An exciton moving across a magnetic field

An electron and a hole with mass ratio m_h/m_e = 1 have pseudomomentum K = 8 across a field B = 4, which puts their guiding centres K/B = 2 apart. In units with reduced mass and Coulomb coupling 1, their relative motion has H = ½p² + 2(x − 2)² + 2y² − 1/r. Enclose E, the lowest level with even parity under y → −y and even parity under z → −z, in the 3D continuum.

Bounds, including intermediate ones, are rounded outwards (lower ones down, upper ones up). Gaps and percentages come from the printed numbers.

Expanded, H = H₀ − 1/r with H₀ = ½p² + 2ρ² − 8x + 8, where ρ² = x² + y². Its normal modes have Ω = 2 along x; Ω = 2 along y, and motion along z is free. So its spectrum in the sector starts at E₀ = 2.

Dropping the harmonic terms leaves the Coulomb level n = 1, so E ≥ −1/2. Giving 0.285p² to the attraction puts its level n = 1 at −0.5/0.57. Then H₀ − 0.285p² starts at 2·√0.43 ≥ 1.3114. Together, E ≥ 0.4342. From above, the trial function e^(−λr) with nℓ, abs(m) = 1s, 0 has ⟨H⟩ = 0.5λ² − λ + 8 + 4/λ², and λ = 2 gives E ≤ 9.

To prove E ≥ ε, show that H − ε has no negative eigenvalue. For a share t of the kinetic energy, write H − ε = [t(p² + λ²)/2 − 1/r] + W. The bracket is diagonal in the Sturmians, which are Coulomb functions with the common exponent λ and ⟨1/r⟩ = 1. Its entries are tλn − 1, with n = radial nodes + ℓ + 1, so only the first few are negative. If W ≥ 0, then W ≥ WP(PWP)⁻¹PW for any projector P (Aronszajn), and with P on a few Sturmians that leaves a finite matrix. For one function φ, with w = ⟨s, Wφ⟩ on each Sturmian s, the determinant changes sign, so that one negative eigenvalue is lifted, if ⟨φ, Wφ⟩ + Σw²/(tλn − 1) < 0. Sturmians left out of a table have w = 0.

Take t = 0.25, λ = 2.5 and ε = 0.95. Then H₀ − 0.125p² starts at 2·√0.75 ≥ 1.7320. That is at least ε + tλ²/2 = 1.73125, so W ≥ 0. For the single Sturmian φ with nℓ, abs(m) = 1s, 0,
  Wφ = [1.875/r + 3.925 + 2ρ² − 8x]φ.
The table has each operator's element between s and φ at λ = 1. By scaling, w is their sum with the weights 3.925/2.5 = 1.57, 2/2.5³ = 0.128 and −8/2.5² = −1.28, plus 1.875 for s = φ.
s (nℓ, abs(m)) | overlap | ρ² | x | w | tλn − 1 | w²/(tλn − 1)
1s, 0 | 1 | 2 | 0 | 3.701 | −0.375 | −36.53
2s, 0 | −√2/2 | −3√2 | 0 | −1.653 | 0.25 | 10.93
2p, 1 | 0 | 0 | −√2 | 1.810 | 0.25 | 13.10
3s, 0 | 0 | 2√3 | 0 | 0.4434 | 0.875 | 0.2247
3p, 1 | 0 | 0 | √2/2 | −0.9051 | 0.875 | 0.9362
3d, 0 | 0 | −√6 | 0 | −0.3135 | 0.875 | 0.1123
4s, 0 | 0 | −1 | 0 | −0.1280 | 1.5 | 0.011
4d, 0 | 0 | 1 | 0 | 0.1280 | 1.5 | 0.011
The last column and ⟨φ, Wφ⟩ = 3.701 add up to −7.5 < 0. That lifts the bracket's only negative entry, so E ≥ 0.95.

Now P takes all Sturmians with n ≤ N. The upper bound is Rayleigh–Ritz's in the same shells, with its own λ, and both are checked in interval arithmetic.
N | functions | λ | t | lower | upper | gap/binding | seconds, given λ
1 | 1 | 2.5 | 0.25 | 0.95 | 9.0 | 21 | 0.02
2 | 3 | 2.5 | 0.16 | 1.33 | 5.1 | 9.9 | 0.02
3 | 7 | 2.5 | 0.125 | 1.48 | 3.2 | 4.5 | 0.04
5 | 22 | 2.5 | 0.11 | 1.543 | 2.04 | 1.3 | 0.03
7 | 50 | 2.5 | 0.103 | 1.566 | 1.74 | 0.46 | 0.07
10 | 125 | 3 | 0.074 | 1.590 | 1.644 | 0.14 | 0.1
14 | 308 | 4 | 0.043 | 1.6103 | 1.6228 | 0.033 | 0.7
17 | 525 | 4 | 0.042 | 1.6157 | 1.6200 | 0.011 | 2
The binding energy obeys 0.3800 ≤ E₀ − E ≤ 0.3843, and relative gaps use its lower end. The earlier lower bounds fall short of the best upper one by 558% (free atom), 312% (shared kinetic energy) and 176% (one-function projection).

Keeping only the lowest angular momenta, at N = 14 and the same λ, with t searched afresh:
max ℓ | its weight in ψ at N = 17 (uncertified) | lower | upper
0 | 0.1849 | 0.82 | 8.9
1 | 0.3264 | 1.22 | 4.8
2 | 0.2198 | 1.40 | 2.9
3 | 0.1271 | 1.49 | 2.16
4 | 0.0718 | 1.540 | 1.88

The best Ritz function's moments (uncertified), with the first trial's in brackets, are ⟨1/r⟩ ≈ 0.441 (2.00), ⟨x²⟩ ≈ 4.08 (0.250), ⟨y²⟩ ≈ 0.248 (0.250), ⟨z²⟩ ≈ 2.34 (0.250) and ⟨x⟩ ≈ 1.95 (0).

Varying K/B, which leaves E₀ the same:
K/B | binding at least | at most
0.2 | 1.25109 | 1.25111
1.2 | 0.63102 | 0.63195
2 | 0.3800 | 0.3843